Densest packings on the hyperoctagon lattice that avoid given separations

The infinite hyperoctagon lattice has sites (1,0,−1), (0,0,0), (−1,1,0), (0,−1,1), repeated with periods (2,2,2), (2,−2,2) and (−2,2,2), with metric R² = x² + y² + z². Each site has an occupation n = 0 or 1. Pairs fall into symmetry classes, and no two particles may form a pair of an excluded class.

class | R² | example | pairs per site
1 | 2 | (0,0,0) to (−1,1,0) | 3/2
2 | 6 | (2,1,−1) to (0,0,0) | 3
3 | 10 | (0,0,0) to (3,1,0) | 3
4 | 12 | (0,0,0) to (−2,2,2) | 3
4′ | 12 | (0,0,0) to (2,2,2) | 1
5 | 14 | (0,0,0) to (3,2,1) | 6
6 | 16 | (0,0,0) to (4,0,0) | 3
7 | 18 | (4,0,0) to (0,−1,1) | 3

Bound the greatest density θ of this hard-core gas, over all configurations, when the excluded classes are {1, 2, 3, 4, 4′}, {1, 2, 3, 4, 4′, 5}, {1, 2, 3, 4, 4′, 5, 6} or {1, 2, 3, 4, 4′, 5, 6, 7}.

An inequality that holds in every state of a small cluster can be averaged over all the cluster's symmetry images. That makes it a linear constraint on θ = ⟨n⟩ in any configuration, periodic or not. Below, a, b, c, … are the values on a cluster's sites, in order, and brackets give the classes of their pairs.

Excluding {1, 2, 3, 4, 4′}.
On the pair a (0,0,0), b (−1,1,0) [excluded], ⟨(1−a)(1−b)⟩ = 1 − 2θ ≥ 0. Hence θ ≤ 1/2.
On the triangle a (1,0,−1), b (0,0,0), c (−1,1,0) [all pairs excluded], only one particle fits, so 1 − 3θ ≥ 0. Hence θ ≤ 1/3.
On a (1,0,−1), b (−2,1,−1), c (0,0,0), d (−1,1,0), e (0,−1,1), f (−1,2,1) [all pairs excluded], only one particle fits, so 1 − 6θ ≥ 0. Hence θ ≤ 1/6.
With particles only where 3x + 2z ≡ 0, 3 mod 12 (24-site cell, space group P4₁2₁2), θ = 1/6 is attained.

Excluding {1, 2, 3, 4, 4′, 5}.
On a (1,0,−1), b (2,1,−1), c (0,0,0), d (−1,1,0), e (0,−1,1), f (−1,2,1), g (1,−1,2), k (2,2,2) [all pairs excluded], only one particle fits, so 1 − 8θ ≥ 0. Hence θ ≤ 1/8.
With particles only at (3,1,0), with periods (4,0,0), (0,4,0), (0,0,4) (8-site cell, space group R32), θ = 1/8 is attained.

Excluding {1, 2, 3, 4, 4′, 5, 6}.
On a (2,2,−2), b (1,3,−2), c (1,0,−1), d (−2,1,−1), e (2,1,−1), f (1,4,−1), g (0,0,0), k (4,0,0), l (−1,1,0), m (3,1,0), o (0,4,0), p (0,−1,1), r (−1,2,1), s (3,2,1), t (0,3,1), u (4,3,1), v (1,−1,2), w (−2,2,2), β (2,2,2), γ (1,3,2), ζ (1,0,3), η (2,1,3), add these lines, whose means follow the arrows:
  −5(b + f + v + ζ) − 8(c + γ) − 16(e + g + l + m + r + s + t + β) → −164θ
  16(ls + mr) + 5(bβ + eζ + fg + tv) − 5(aγ + co + cη + pγ) − 8(ad + kp + ou + wη) → 0, in a further class 7, with R² = 18
  5(cu + cw + dγ + kγ) + 2(ap + oη) − 6(bk + dv + fw + uζ) → 0, in a further class 8, with R² = 22
  3(av + bp + fη + oζ) − 3(bw + dζ + fk + uv) → 0, in a further class 9, with R² = 26
Over 136 allowed states the least sum is −16, so 4 − 41θ ≥ 0. Hence θ ≤ 4/41.
With particles only where x − 2y − 2z ≡ 1 mod 12 (24-site cell, space group C2), θ = 1/12, which is 7/492 short.

Excluding {1, 2, 3, 4, 4′, 5, 6, 7}.
On a (2,2,−2), b (1,3,−2), c (1,0,−1), d (2,1,−1), e (1,4,−1), f (0,0,0), g (4,0,0), k (−1,1,0), l (3,1,0), m (0,4,0), o (0,−1,1), p (−1,2,1), r (3,2,1), s (0,3,1), t (4,3,1), u (1,−1,2), v (2,2,2), w (1,3,2), β (1,0,3), γ (2,1,3), add:
  −(b + e + u + β) − 2(c + d + f + k + l + p + r + s + v + w) → −24θ
  2cw − (bt + gβ) → 0, in a further class 7′, with R² = 18
  bg + tβ − (ao + mγ) → 0, in class 8
  eg + tu − (au + eγ) → 0, in class 9
Over 64 allowed states the least sum is −2, so 1 − 12θ ≥ 0. Hence θ ≤ 1/12.
With particles only at (0,−1,1), (3,2,1), (3,1,8), with periods (4,0,−4), (0,4,−4), (6,6,6) (36-site cell, space group P3₁21), θ = 1/12 is attained.

excluded classes | sites in the largest cluster that the bound uses | upper bound | packing's density | gap relative to that density
{1, 2, 3, 4, 4′} | 6 | 1/6 | 1/6 | 0
{1, 2, 3, 4, 4′, 5} | 8 | 1/8 | 1/8 | 0
{1, 2, 3, 4, 4′, 5, 6} | 22 | 4/41 | 1/12 | 17%
{1, 2, 3, 4, 4′, 5, 6, 7} | 20 | 1/12 | 1/12 | 0